10 repelling beads joined by 13 springs

Classical beads a to j move in a plane. Each of the springs ab, ac, bc, bd, be, de, ef, fg, fj, gh, gi, gj, hi has the energy r²/2, and each of the 45 pairs of beads adds 1/r, r being their distance. Springs can cross. Enclose the lowest energy E₀.

Bounds are rounded outwards (lower ones down, upper ones up), the best c down, and energies in other dimensions up. Unless stated otherwise, gaps come from the printed bounds, and shares of the gap are rounded so that they add up.

For any w > 0, 1/r ≥ m(w) − wr²/2 with m = (3/2)w^(1/3), and equality at w = 1/r³. Giving each pair a weight w leaves Σ m(w) plus a quadratic form in the positions, with the matrix Ω = L − L(w), where L is the springs' graph Laplacian and L(w) that of the weights. So Ω ⪰ 0 proves E₀ ≥ Σ m(w).

Equal weights. The degrees are 2, 4, 2, 2, 3, 3, 4, 2, 2, 2, and det(λ − L) = λ(λ − 1)(λ − 3)³(λ − 5)(λ⁴ − 11λ³ + 37λ² − 37λ + 6). Its lowest nonzero root, 0.1997, must cover the eigenvalue 10w of L(w), so w = 0.01997 and E₀ ≥ 18.31.

Paths. There are 13, 12, 8, 8, 4 pairs at graph distances D = 1, 2, 3, 4, 5. Try w = c/D³. By Cauchy–Schwarz a pair's r² is at most D times the sum of r² along a shortest path, so it loads each spring there by c/D², shared equally among such paths. The loads, divided by c, are
ef: 1 + 4/4 + 8/9 + 8/16 + 4/25 = 3.5489
be fg: 1 + 3/4 + 4/9 + 6/16 + 4/25 = 2.7294
ab bc gh gi: 1 + 2/4 + 1/9 + 2/16 + 2/25 = 1.8161
de fj: 1 + 1/4 + 2/9 + 2/16 = 1.5972
bd gj: 1 + 2/4 = 1.5
ac hi: 1
Loads up to 1 keep Ω ⪰ 0, so c ≈ 0.2818. The unrounded c gives m ≈ 0.9834, 0.4917, 0.3278, 0.2458, 0.1967 and E₀ ≥ 24.06. Testing Ω directly allows c = 0.3928, for 26.87.

Free weights. E is convex in the Gram matrix of the beads, so its minimum in 9 dimensions is easy to find, and its unrounded distances give the best w, here rounded down.
pairs | D | r | w | m | r in 2D
ab bc gh gi | 1 | 1.217 | 0.554 | 1.2320 | 1.21–1.23
ac hi | 1 | 0.960 | 1.13 | 1.5624 | 0.96
bd gj | 1 | 1.090 | 0.771 | 1.3754 | 1.09
be fg | 1 | 1.505 | 0.293 | 0.9963 | 1.51
de fj | 1 | 1.075 | 0.805 | 1.3954 | 1.07
ef | 1 | 1.660 | 0.218 | 0.9028 | 1.66
ad cd hj ij | 2 | 2.169 | 0.0979 | 0.6913 | 2.05–2.29
ae ce fh fi | 2 | 2.653 | 0.0535 | 0.5652 | 2.59–2.73
bf eg | 2 | 3.151 | 0.0319 | 0.4757 | 3.16
df ej | 2 | 2.613 | 0.056 | 0.5739 | 2.61
af cf eh ei | 3 | 4.256 | 0.0129 | 0.3518 | 4.15–4.38
bg | 3 | 4.651 | 0.00994 | 0.3225 | 4.66
bj dg | 3 | 4.029 | 0.0152 | 0.3716 | 4.03
dj | 3 | 3.634 | 0.0208 | 0.4125 | 3.62
ag bh bi cg | 4 | 5.754 | 0.00524 | 0.2605 | 5.65–5.88
aj cj dh di | 4 | 5.066 | 0.00768 | 0.2959 | 4.88–5.25
ah ai ch ci | 5 | 6.862 | 0.00309 | 0.2185 | 6.72–7.11
Ω has the diagonal 0.133, 1.76, 0.133, 0.121, 1.463, 1.463, 1.76, 0.133, 0.133, 0.121, and exact elimination finds only the positive pivots 0.133, 0.260, 0.005, 0.004, 0.275, 0.169, 0.07, 0.002, 0.0007. So E₀ ≥ 29.600. Weights of 14 digits (0.02 s) give 29.614, and with the best of 150 descents in 2D,
29.614 ≤ E₀ ≤ 29.629.

Relative to the upper bound, the gap is 38% with equal weights, 19% with paths, 9.3% with the best c and 0.051% with free weights. The relaxed optimum spans 4 dimensions (numerically), with Σx² = 63.7, 1.75, 0.461, 0.461 along its principal axes. The trial has Σx² = 64.1, 2.56. Of the gap, from unrounded values, 0.3% is the quadratic form Ω, and the tangents lose 99.7%, led by the rows of ad (62.0%), aj (11.3%) and ae (10.1%). The best energies found in 1D (32.150) and in 3D (29.615) obey the same bound.